23 particles with the Yukawa repulsion exp(−2r)/r in a periodic 3D cell

23 identical classical particles lie in a periodic cell of volume 23, which is a right prism over a 60° rhombus, with c/a = √(8/3). They and their images interact by v(r) = exp(−2r)/r. Enclose e₀, the least value of the energy per particle e.

Bounds, including those on the frustration, are rounded outwards (lower ones down, upper ones up). Gaps come from the printed bounds.

The edges are 2.534, 2.534, 4.137, and the wave exp(2πik·x) with indices (n₁ n₂ n₃) has k² = q/154.059, where q = 32n₁² + 32n₂² + 9n₃² − 32n₁n₂. Take Ewald's split v = s + w with s = ∫ exp(−τr²) exp(−1/τ) dτ/√(πτ) over τ > π, and let a hat denote the Fourier transform. Then e = b + ½ Σ s(r) + ½ Σ m ŵ(k). The first sum is over a particle's partners and images, averaged over particles, and the second over k ≠ 0, with m = |Σ exp(2πik·x)|²/529. The constant is b = [ŵ(0) − w(0)]/2 = 0.84012. Both sums are nonnegative, so e₀ ≥ 0.8401.

A Bravais lattice fits if its reciprocal basis has integer indices with determinant ±23. The best found are:
basis | q | first three r (partners) | ½ Σ s | ½ Σ m ŵ | e, at most
(1 2 −2) (1 −1 −3) (2 2 3) | 132, 177, 209 | 0.991 (2), 1.043 (2), 1.072 (2) | 0.02631 | 0.02695 | 0.8934
(2 2 −1) (1 −1 −3) (1 0 4) | 137, 177, 176 | 0.995 (2), 1.008 (2), 1.077 (2) | 0.0271 | 0.0269 | 0.8942
(1 −1 −2) (1 0 4) (2 2 −3) | 132, 176, 209 | 0.977 (2), 1.02 (2), 1.122 (2) | 0.02698 | 0.02720 | 0.8943
(2 2 1) (1 0 4) (2 −1 0) | 137, 176, 224 | 0.906 (2), 1.118 (2), 1.154 (2) | 0.02999 | 0.02758 | 0.8977
The best of 304 numerical descents is lower by 0.0075. A particle's nearest partners average 0.7 at 1.01–1.02, 1.39 at 1.04–1.06, 6.26 at 1.07–1.13, 0.52 at 1.15–1.16, 0.35 at 1.18 and 0.87 at 1.20–1.21, and its verified energy gives e₀ ≤ 0.8859.

Following Delsarte and Yudin, move a function g(x) = Σ g_k cos(2πk·x)/23 from the first sum to the second. Both stay nonnegative if g lies below s summed over images and g_k ≥ −ŵ(k), and the bound rises by [g₀ − g(0)]/2. Linear programs find g, and Taylor bounds on boxes prove the inequality. Gaps are relative to the 0.0458 between b and the upper bound. Unused waves have g_k = 0, so their ½ Σ m ŵ is dropped, which is listed for the best trial on the same scale. The relaxed (dual) optimum can give an unused wave an impossible m ≤ −0.002, and the first with k² < 5.5 is named.
q up to | waves | lower bound | gap | dropped | violated | seconds
41 | 22 | 0.8450 | 89% | 50% | m(1 1 2) = −0.29 | 0.2
105 | 54 | 0.8558 | 66% | 46% | m(1 1 3) = −0.20 | 0.3
177 | 134 | 0.8693 | 36% | 16% | m(1 1 5) = −0.019 | 0.5
369 | 372 | 0.8809 | 11% | under 0.1% | m(2 1 6) = −0.11 | 1.4
560 | 686 | 0.8813 | 10% | under 0.1% | m(2 2 7) = −0.045 | 3.8
753 | 1086 | 0.8813 | 10% | under 0.1% | m(3 2 8) = −0.022 | 4.3
So 0.8813 ≤ e₀ ≤ 0.8859.

Some waves of the best certificate, with m averaged over those related by symmetry (uncertified; 0 means zero within the solvers' tolerance):
indices | number | q | k | ŵ | ŵ + g_k | m, relaxed | m, trial
(0 0 1) | 2 | 9 | 0.242 | 1.21 | 1.22 | 0 | 1×10⁻⁵
(1 1 0) | 6 | 32 | 0.456 | 0.390 | 0.385 | 0 | 2×10⁻⁵
(0 0 2) | 2 | 36 | 0.483 | 0.332 | 0.330 | 0 | 9×10⁻⁷
(0 0 3) | 2 | 81 | 0.725 | 0.0708 | 0.0629 | 0 | 0.0001
(2 1 0) | 6 | 96 | 0.789 | 0.0451 | 0.0235 | 0 | 0.00047
(2 1 1) | 12 | 105 | 0.826 | 0.0348 | 0.0157 | 0 | 0.0046
(1 1 3) | 12 | 113 | 0.856 | 0.0277 | 0.0148 | 0 | 0.0078
(2 2 0) | 6 | 128 | 0.912 | 0.0183 | 0.0023 | 0 | 0.0014
(2 1 2) | 12 | 132 | 0.926 | 0.0164 | 0.0026 | 0 | 0.012
(2 2 1) | 12 | 137 | 0.943 | 0.0143 | 0.0012 | 0 | 0.011
(0 0 4) | 2 | 144 | 0.967 | 0.0119 | 0.00515 | 0 | 0.0021
(2 2 2) | 12 | 164 | 1.032 | 0.00701 | 0 | 0.095 | 0.014
(1 1 4) | 12 | 176 | 1.069 | 0.00514 | 0 | 0.067 | 0.052
(2 1 3) | 12 | 177 | 1.072 | 0.00501 | 0 | 0.26 | 0.26
(2 2 3) | 12 | 209 | 1.165 | 0.00224 | 0 | 0.21 | 0.28
(3 2 0) | 12 | 224 | 1.206 | 0.00155 | 0 | 0.19 | 0.29
(0 0 5) | 2 | 225 | 1.209 | 0.00151 | 0 | 0.21 | 0.069
(3 2 1) | 24 | 233 | 1.230 | 0.00124 | 0 | 0.11 | 0.040
(2 1 4) | 12 | 240 | 1.248 | 0.00105 | 0.00086 | 0 | 0.0079
(1 1 5) | 12 | 257 | 1.292 | 0.000693 | 0.00025 | 0 | 0.0013
Over all waves, and from unrounded values, the trial's ½ Σ (ŵ + g_k) m is 62% of the gap, with 15% from (1 1 3), and its pairs' s − g is the rest.

The infinite fcc crystal has e = 0.88017. This cell provably frustrates it, by between 0.0011 and 0.0058 per particle.